The scattering length of the finite-range potential (1 − r)²/√r in the s wave, bounded by its Born series

In the continuum in three dimensions, H = −∇² + g v(r) (ħ = 1, mass ½), with v(r) = (1 − r)²/√r for r < 1 and v = 0 beyond. At zero energy and ℓ = 0 the radial function R approaches 1 − a/r. How tightly do N Born terms confine a at g = −8.6 and g = 250, and what changes with ℓ = 1?

Bounds are rounded outwards (lower ones down, upper ones up), as is the limit on the eigenvalues x, but coefficients in formulas go to the nearest. Percentages, except shares of μ, come from the printed numbers.

Expand R = Σ(−g)ⁿfₙ from the free solution f₀ = 1. Later orders are bounded and solve −fₙ₊₁″ − 2fₙ₊₁′/r = v fₙ with fₙ₊₁′(1) = −fₙ₊₁(1). Then a = m₀g − m₁g² + m₂g³ − …, with mₙ = fₙ₊₁(1).

v f₀ = 1/√r − 2√r + r^(3/2)
f₁ = 16/105 − 4r^(3/2)/15 + 8r^(5/2)/35 − 4r^(7/2)/63
m₀ = 16/315 ≈ 0.05079365
v f₁ = 16/(105√r) − 32√r/105 − 4r/15 + 16r^(3/2)/105 + 16r²/21 − 248r³/315 + 16r⁴/45 − 4r⁵/63
f₂ = 116/6615 − 64r^(3/2)/1575 + 128r^(5/2)/3675 + r³/45 − 64r^(7/2)/6615 − 4r⁴/105 + 124r⁵/4725 − 8r⁶/945 + r⁷/882
m₁ = 337/66150 ≈ 0.005094482
m₂ ≈ 0.0005381533, m₃ ≈ 0.00005728651, m₄ ≈ 6.106195×10⁻⁶, m₅ ≈ 6.510160×10⁻⁷, m₆ ≈ 6.941150×10⁻⁸

These are moments of a positive measure μ on the eigenvalues x of the Birman–Schwinger kernel K = √v (−∇²)⁻¹ √v, and a = ∫ g dμ/(1 + gx). Here Tr K = 16/105 ≈ 0.15238 and Tr K² = 8/675 ≈ 0.011852, which exceeds each x², so 0 < x < 1/9.1. For g > −9.1, Jensen's inequality for dμ shows that (16g/315)/(1 + 337g/3360) is below a for repulsion and above it for attraction. For x dμ it gives a ≤ 16g/315 − (337g²/66150)/(1 + 0.105635g). For (1 − 9.1x)dμ, whose mean is (m₁ − 9.1m₂)/(m₀ − 9.1m₁) ≈ 0.0444956, it gives a ≥ 0.00745074g/(1 + 0.0444956g) + 0.0433429g/(1 + 10g/91). With m₀m₂ − m₁² ≈ 1.3810×10⁻⁶, m₀m₃ − m₁m₂ ≈ 1.6818×10⁻⁷ and m₁m₃ − m₂² ≈ 2.2361×10⁻⁹, the two-point Gauss rule sharpens the first formula to (16g/315 + 0.00109108g²)/(1 + 0.121778g + 0.00161918g²). Decimals are shown rounded, while these formulas, the Born sums and the bounds use unrounded ones. The tables use such rules for N moments, fixing nodes at the ends of the range as needed (Radau, Lobatto), and gaps are relative to a as found by direct integration.

At g = −8.6 the sector has no bound state, since 8.6 < 9.1:
N | Born sum | lower | upper | gap
1 | −0.4368 | −7.96 | −0.43 | 153%
2 | −0.8136 | −7.30 | −3.17 | 84%
3 | −1.156 | −6.89 | −4.55 | 47%
4 | −1.469 | −6.35 | −4.914 | 29%
5 | −1.757 | −5.11 | −4.92687 | 3.7%
6 | −2.020 | −4.939 | −4.927557 | 0.23%
7 | −2.261 | −4.92777 | −4.92756940 | 0.0041%
Direct integration (uncertified) gives −4.92756973, so the four-term sum misses by 70% and the Gauss rule by 0.28%.

At g = 250 the series diverges, its radius being below m₀/m₁ ≈ 9.970:
N | Born sum | lower | upper | gap
1 | 12.70 | 0.445 | 12.7 | 1910%
2 | −305.7 | 0.487 | 1.516 | 161%
3 | 8103 | 0.534 | 1.082 | 85%
4 | −215700 | 0.609 | 0.984 | 59%
5 | 5747000 | 0.612 | 0.673 | 9.5%
6 | −1.532×10⁸ | 0.6371 | 0.670 | 5.1%
7 | 4.083×10⁹ | 0.6373 | 0.6431 | 0.90%
Direct integration (uncertified) gives 0.6410, so the upper bound has 91% of the slack at N = 4. The hard sphere's a ≤ 1 beats the upper bound up to N = 3.

With ℓ = 1, R approaches r − a/r², R/r = Σ(−g)ⁿfₙ, f₀ = 1 and −fₙ₊₁″ − 4fₙ₊₁′/r = v fₙ with fₙ₊₁′(1) = −3fₙ₊₁(1):
v f₀ = 1/√r − 2√r + r^(3/2)
f₁ = 16/315 − 4r^(3/2)/27 + 8r^(5/2)/55 − 4r^(7/2)/91
m₀ = 16/3861 ≈ 0.004144004
v f₁ = 16/(315√r) − 32√r/315 − 4r/27 + 16r^(3/2)/315 + 656r²/1485 − 65272r³/135135 + 1168r⁴/5005 − 4r⁵/91
f₂ = 68212/42567525 − 64r^(3/2)/8505 + 128r^(5/2)/17325 + 2r³/243 − 64r^(7/2)/28665 − 164r⁴/10395 + 8159r⁵/675675 − 584r⁶/135135 + 2r⁷/3185
m₁ = 83/1216215 ≈ 0.00006824451
m₂ ≈ 1.395102×10⁻⁶, m₃ ≈ 3.033350×10⁻⁸
Now Tr K = 16/315 ≈ 0.050794 and Tr K² = 152/243243 ≈ 0.00062489, so 0 < x < 1/40. For g > −40, 0.00218199g/(1 + 0.00879665g) + 0.00196201g/(1 + g/40) ≤ a ≤ 16g/3861 − (83g²/1216215)/(1 + 0.0204427g). At g = −8.6 that is −0.041796 ≤ a ≤ −0.041762, around the integrated −0.04177833, a gap of 0.081% instead of 47%. The Gauss rule (16g/3861 + 0.0000441827g²)/(1 + 0.0271301g + 0.000110130g²) gives a ≤ −0.04177798. Numerically, the largest x is 1/44.48 instead of 1/9.379, and its share of μ 63% instead of 93%.